Delsarte–Yudin and Cohn–Woo three-point bounds for 46 particles on the sphere S⁵ with the Riesz repulsion 1/r⁶

N = 46 classical particles lie on the unit sphere in ℝ⁶, and r is the chord between two. The energy E sums 1/r⁶ over all 1035 pairs, and E₀ is its minimum.

Bounds are rounded outwards (lower ones down, upper ones up). The percentages that pairs and triples leave or close come from the printed bounds, and shares of the slack are rounded so that they add up.

With t = x·y = 1 − r²/2, a pair has f(t) = 1/(2 − 2t)³. The zonal polynomials of S⁵ are P₁ = t, P₂ = (6t² − 1)/5, P₃ = (8t³ − 3t)/5, P₄ = (80t⁴ − 48t² + 3)/35, P₅ = (24t⁵ − 20t³ + 3t)/7, P₆ = (112t⁶ − 120t⁴ + 30t² − 1)/21, … By the addition theorem, each structure factor S_k = 1 + (1/23) Σ_pairs P_k(t) is a sum of squares. For h = Σ c_k P_k,
E = 1058 c₀ − 23 h(1) + Σ_pairs (f − h) + 23 Σ_(k≥1) c_k S_k,
so E₀ ≥ 1058 c₀ − 23 h(1) if h ≤ f and c₁, c₂, … ≥ 0.

Where should h touch f? The uniform moments are ⟨t^j⟩ = 0, 1/6, 0, 1/16, 0, 1/32, … If S₁ to S_m vanished, a particle's 45 partners would have Σ t^j = 46⟨t^j⟩ − 1 = −1, 20/3, −1, 15/8, −1, 7/16, … up to j = m. Rule m, the Gauss or Radau quadrature for these sums, puts w partners at each root t of a polynomial. As f's derivatives are nonnegative, its Hermite interpolant there is an h ≤ f. Each has c_k ≥ 0, and proves E₀ ≥ 23 Σ w f. The last column is the rule's own 1 + Σ w P_(m+1)(t), which no real configuration can make negative. All entries are calculated from the unrounded t and w.
m | polynomial | t (w) | f(t) | lower bound | S_(m+1)
1 | 45t + 1 | −0.022 (45) | 0.1170 | 121 | −8.0
2 | (t + 1)(132t − 17) | −1 (6.02), 0.129 (38.98) | 0.01563, 0.1890 | 171 | −7.9
3 | 117t² + 15t − 17 | −0.451 (20.06), 0.322 (24.94) | 0.04095, 0.4018 | 249.3 | −1.8
4 | (t + 1)(136t² − 4t − 17) | −1 (1.18), −0.339 (22.56), 0.369 (21.26) | 0.01563, 0.05205, 0.4965 | 270.1 | −0.48
5 | 152t³ + 120t² − 27t − 15 | −0.863 (2.3), −0.304 (22.21), 0.377 (20.49) | 0.01934, 0.05644, 0.5165 | 273.33 | 3.1
At m = 6, the rule has a root outside (−1, 1). Rule 5 has S₇ = 1.7, S₈ = −0.49, S₉ = 0.83, S₁₀ = 1.3, S₁₁ = 1.2. Imposing S_k ≥ 0 up to k = 20 gives 273.51.

For an explicit h of degree 5, round the nodes to −0.9, −0.9, −0.3, −0.3, 0.4, 0.4 (doubled where h is tangent). Calculated unrounded and shown to 5 decimals, f's divided differences are
order 0: 0.01822, 0.01822, 0.0569, 0.0569, 0.5787, 0.5787
order 1: 0.02878, 0.06445, 0.1313, 0.74544, 2.89352
order 2: 0.05946, 0.11141, 0.87735, 3.06868
order 3: 0.08658, 0.58918, 3.13048
order 4: 0.38662, 1.95485
order 5: 1.20633
h = 0.01822 + 0.02878(t + 0.9) + 0.05946(t + 0.9)² + 0.08658(t + 0.9)²(t + 0.3) + 0.38662(t + 0.9)²(t + 0.3)² + 1.20633(t + 0.9)²(t + 0.3)²(t − 0.4)
= 0.10633 + 0.27848t + 0.83307t² + 2.24492t³ + 2.79928t⁴ + 1.20633t⁵
= 0.42013 + 1.34651 P₁ + 2.09386 P₂ + 2.03137 P₃ + 1.22468 P₄ + 0.35185 P₅.
Here f − h = (t + 0.9)²(t + 0.3)²(t − 0.4)² f⁽⁶⁾(ξ)/720 ≥ 0, h(1) = 7.4684 and E₀ ≥ 272.7.

Could real particles follow rule 5? Call its shells A, B, C. The polynomials ℓ_a = Σ ℓ_ak P_k that are 1 on shell a and 0 on the others are 0.0754 − 0.1057 P₁ + 1.202 P₂, 0.4165 − 1.2771 P₁ − 2.1901 P₂, 0.5081 + 1.3829 P₁ + 0.9881 P₂. Sums of their products would be uniform averages, so a pair in shell c, at t, would carry 46 Σ ℓ_ak ℓ_bk P_k(t)/n_k − ℓ_a(1)δ_bc − ℓ_b(1)δ_ac triangles with the other sides a and b, where n_k = 1, 6, 20 counts harmonics. The table uses the unrounded t and ℓ, and takes each triangle on one of its sides.
ab on c | Gram determinant | count
AA on A | −2.518 | 0.148
AB on A | −1.033 | −0.595
AC on A | −0.07 | 1.745
BB on A | −0.088 | 4.837
BC on A | 0.219 | 17.966
CC on A | −0.273 | 0.784
BB on B | 0.668 | 9.297
BC on B | 0.743 | 11.41
CC on B | 0.538 | 7.226
CC on C | 0.681 | 11.577
The count is negative for AB on A. The count is positive, although a negative determinant forbids the triangle, for AA on A, AC on A, BB on A and CC on A.

For three distinct particles x, y, z let u = x·y, v = x·z, p = y·z − uv and q = (1 − u²)(1 − v²). The zonal polynomials of the azimuths about x become Q₀ = 1, Q₁ = p, Q₂ = (5p² − q)/4, Q₃ = (7p³ − 3pq)/4, Q₄ = (21p⁴ − 14p²q + q²)/8, Q₅ = (33p⁵ − 30p³q + 5pq²)/8, … Averaged over triples, M_k[i, j] = 44⟨u^i v^j Q_k⟩ + ⟨u^(i+j) (1 − u²)^k⟩ is positive semidefinite, by the same addition theorem, and the Gram determinant requires q ≥ p². A semidefinite program adds this up to total degree D, and interval arithmetic verifies its bound.
D | moments | nearest shells t (w) with w > 0.06, uncertified | lower bound | seconds
10 | 66 | …, −0.92 (0.6), −0.43 (12.1), −0.19 (11.8), 0.38 (19.6), 0.49 (0.3) | 275.03 | 0.7
12 | 101 | …, −0.47 (8), −0.26 (13.5), −0.03 (2.8), 0.38 (19.3), 0.51 (0.3) | 276.06 | 2.0
14 | 146 | …, −0.56 (2.3), −0.38 (13.2), −0.15 (8.3), 0.21 (1.7), 0.39 (18.4) | 276.40 | 6.5
16 | 203 | …, −0.41 (14), −0.27 (4.4), −0.05 (6), 0.32 (3.8), 0.4 (15.4) | 276.94 | 22

The best of 1000 numerical descents has, numerically, 5 kinds of site (18 + 12 + 12 + 2 + 2), with t from −1 to 0.516. Its verified energy gives 276.94 ≤ E₀ ≤ 280.45. Pairs alone leave 2.5% of the upper bound. Triples close 21.9% of that at D = 10, 36.7% at D = 12, 41.6% at D = 14 and 49.4% at D = 16, leaving 1.3%.

At D = 12 the gain over pairs (uncertified) falls to 77% without M₀, 36% without M₁, 57% without M₂ and 79% without M₃. It stays above 95% without any one of q ≥ p², M₄ and M₅. These tests don't cover the other constraints. At D = 16, S₁ to S₉ are 0.00015, 0.00093, 0, 0.0011, 0.071, 3.4, 0.44, 1.0, 0.12 in the relaxed optimum (where 0 means under 10⁻⁴) and 0, 0.0032, 0, 0.039, 0, 3.7, 0, 1.3, 0 in the trial. On the trial, the certificate's slack comes from penalized triangles (45%), M₄ (18%), M₃ (12%), M₂ (11%), M₀ (9%) and smaller terms (5%). No pair's slack can exceed the gap, so interval bounds on it show that a ground state has every r ≥ 0.57.